Weighted cluster bounds for the Hubbard model on the simple cubic lattice at n = 1

Spin-½ electrons move on an infinite three-dimensional lattice. The bond vectors, in the lattice basis, are (1,0,0), (0,1,0), (0,0,1). Each site has six bonds.

  H = −Σ_bonds t T_ij + Σ_sites (U/2) q_i²,

with T_ij = Σ_σ (c†_iσ c_jσ + h.c.) and q_i = n_i − 1. Here t = 1 and U = 1. There is n = 1 electron per site, and e is the ground-state energy per site. How well do clusters of 2 to 8 sites, and stars, bound e from below?

Bounds are rounded outwards (lower ones down, upper ones up), and levels are rounded down unless marked “about”; a tiny safety margin can shift even round values. Gaps and percentages come from the printed numbers.

Single bonds. Sharing each site's terms equally among its bonds writes H as a sum of two-site operators h.
  3 per cell: h = −T_12 + (1/12)(q_1² + q_2²). Its covalent and even ionic singlets form [[0, −2], [−2, 1/6]]. With N = 0 to 4 electrons the lowest levels are 1/6, −11/12, 1/12 − (1/12)√577 ≥ −1.9185, −11/12 and 1/6.
The minima add, so e ≥ 3 × (−1.9185) = −5.7555.

Stars. Give each site its own terms and half of each of its bonds. Its neighbours then enter through a single orbital 2, with hopping ½√(Σt²).
  Σt² = 6 × 1², so h = −√1.5 T_12 + 0.5 q_1², with lowest levels 0.5, −1, 0.25 − 0.25√97 ≥ −2.2123, −1 and 0.5 for N = 0 to 4.
So e ≥ −2.2123.

Upper bounds come from trial states. Uncorrelated sites, filled at random so as to minimize just the on-site terms, have energy 0. A Hartree–Fock state with no appreciable local spins and about equal densities on all sites gives e ≤ −1.7529. Separate rods holding 2/3 of the bonds, in matrix-product states of bond dimension 50, give e ≤ −1.3553. A gap is the distance from a lower bound to −1.7529, relative to the energy 1.7529 gained over the uncorrelated sites.

Anderson's clusters. Averaging a ground state over the lattice's symmetries keeps its energy and gives equivalent terms equal means. So if a cluster operator h has the same total coefficient, for each type of term, as one cell of H, then e = ⟨h⟩, which is at least the lowest level λ of h over all sectors of particle number and Sᶻ. Particle–hole symmetry makes a chemical potential unnecessary. A cluster's means refer to the lowest state of h, or to a mixture if there are several. The table gives the lower bound on e when each total is shared equally, and when the shares are optimized. Sites are named by position, so 100 is the site at (1,0,0).
row | sites | shape | bonds | largest sector | equal weights | optimized | gap | seconds
(a) | 000 001 010 | path | 2 | 9 | −4.0387 | −4.0001 | 128% | <0.1
(b) | 000 001 010 011 | 4-ring | 4 | 36 | −2.8207 | −2.8207 | 61% | <0.1
(c) | 000 001 010 100 | star | 3 | 36 | −3.3005 | −3.2232 | 84% | <0.1
(d) | 000 001 010 011 100 | 4-ring, one dangling site | 5 | 100 | −3.1393 | −2.7971 | 60% | 0.2
(e) | 001 010 011 012 021 | star | 4 | 100 | −2.8648 | −2.7604 | 57% | 0.1
(f) | 000 001 010 011 100 101 | two 4-rings | 7 | 400 | −3.0396 | −2.7826 | 59% | 0.3
(g) | 001 010 011 012 021 111 | star | 5 | 400 | −2.5684 | −2.4450 | 39% | 0.4
(h) | 000 001 010 011 100 101 110 | three 4-rings | 9 | 1225 | −2.8678 | −2.7617 | 58% | 0.8
(i) | 011 101 110 111 112 121 211 | star | 6 | 1225 | −2.3497 | −2.2123 | 26% | 0.9
(j) | 000 001 010 011 100 101 110 111 | six 4-rings | 12 | 4900 | −2.7575 | −2.7575 | 57% | 2
(k) | 011 012 101 110 111 112 121 211 | 4-ring, four dangling sites | 8 | 4900 | −2.6118 | −2.2123 | 26% | 5
With equal weights (d), (e), (f), (h), (j) and (k) each lose to some smaller cluster. Optimized, (i) with 7 sites beats every equal-weight row. At equal size, optimized (e) beats (d), (g) beats (f), (i) beats (h) and (k) beats (j) despite having fewer bonds.

Number the sites as listed, from 1. Row (a) has bonds 12 13. Its optimized weights round to
  h = −3(T_12 + T_13)/2 + 0.5 q_1².
With 0, 1, 2, … electrons the lowest levels are about 0.50, −1.89, −4.000, −4.000, −4.000, −1.89, 0.50. The proved minimum gives e ≥ −4.0001.

Row (e) has bonds 13 23 34 35. Its optimized weights round to
  h = −3(T_13 + T_23 + T_34 + T_35)/4 + 0.5 q_3².
The levels are about 0.50, −1.27, −2.760, −2.760, −2.760, −2.760, −2.760, −2.760, −2.760, −1.27, 0.50. The proved minimum gives e ≥ −2.7604.

Row (g) has bonds 13 23 34 35 36. Its optimized weights round to
  h = −3(T_13 + T_23 + T_34 + T_35 + T_36)/5 + 0.5 q_3².
The levels are about 0.50, −1.11, −2.445, −2.445, −2.445, −2.445, −2.445, −2.445, −2.445, −2.445, −2.445, −1.11, 0.50. The proved minimum gives e ≥ −2.4450.

Row (i) has bonds 14 24 34 45 46 47. In its certificate, h is the sum over rows of the coefficient times the average of the operators.
operators | equal share | mean at equal shares (uncertified) | optimized coefficient, rounded
q_i², total 0.5:
  q_1², q_2², q_3², q_5², q_6², q_7² | 6/7 | 0.15 | 0
  q_4² | 1/7 | 0.49 | 0.5
The terms that leave no choice add −3(T_14 + T_24 + T_34 + T_45 + T_46 + T_47)/6.
The levels are about 0.50, −1.00, −2.212, −2.212, −2.212, −2.212, −2.212, −2.212, −2.212, −2.212, −2.212, −2.212, −2.212, −1.00, 0.50. The proved minimum gives e ≥ −2.2123. Equal weights let ⟨q_4²⟩ exceed ⟨q_1²⟩ by 0.34, and the optimum brings both to about 0.45.

Reweighting (i) gains 0.1374, or 23% of its gap at equal weights.

The gap 0.4594 of (i) splits among the terms of H by the difference of their uncertified means:
term | coefficient per site | mean in the bound | in the best trial state | part of the gap
T_ij | −3 | 0.8123 | 0.6676 | 0.434
q_i² | 0.5 | 0.4492 | 0.5000 | 0.025

Result: −2.2123 ≤ e ≤ −1.7529, a gap of 26%. The lower bound comes from the stars, as worked above.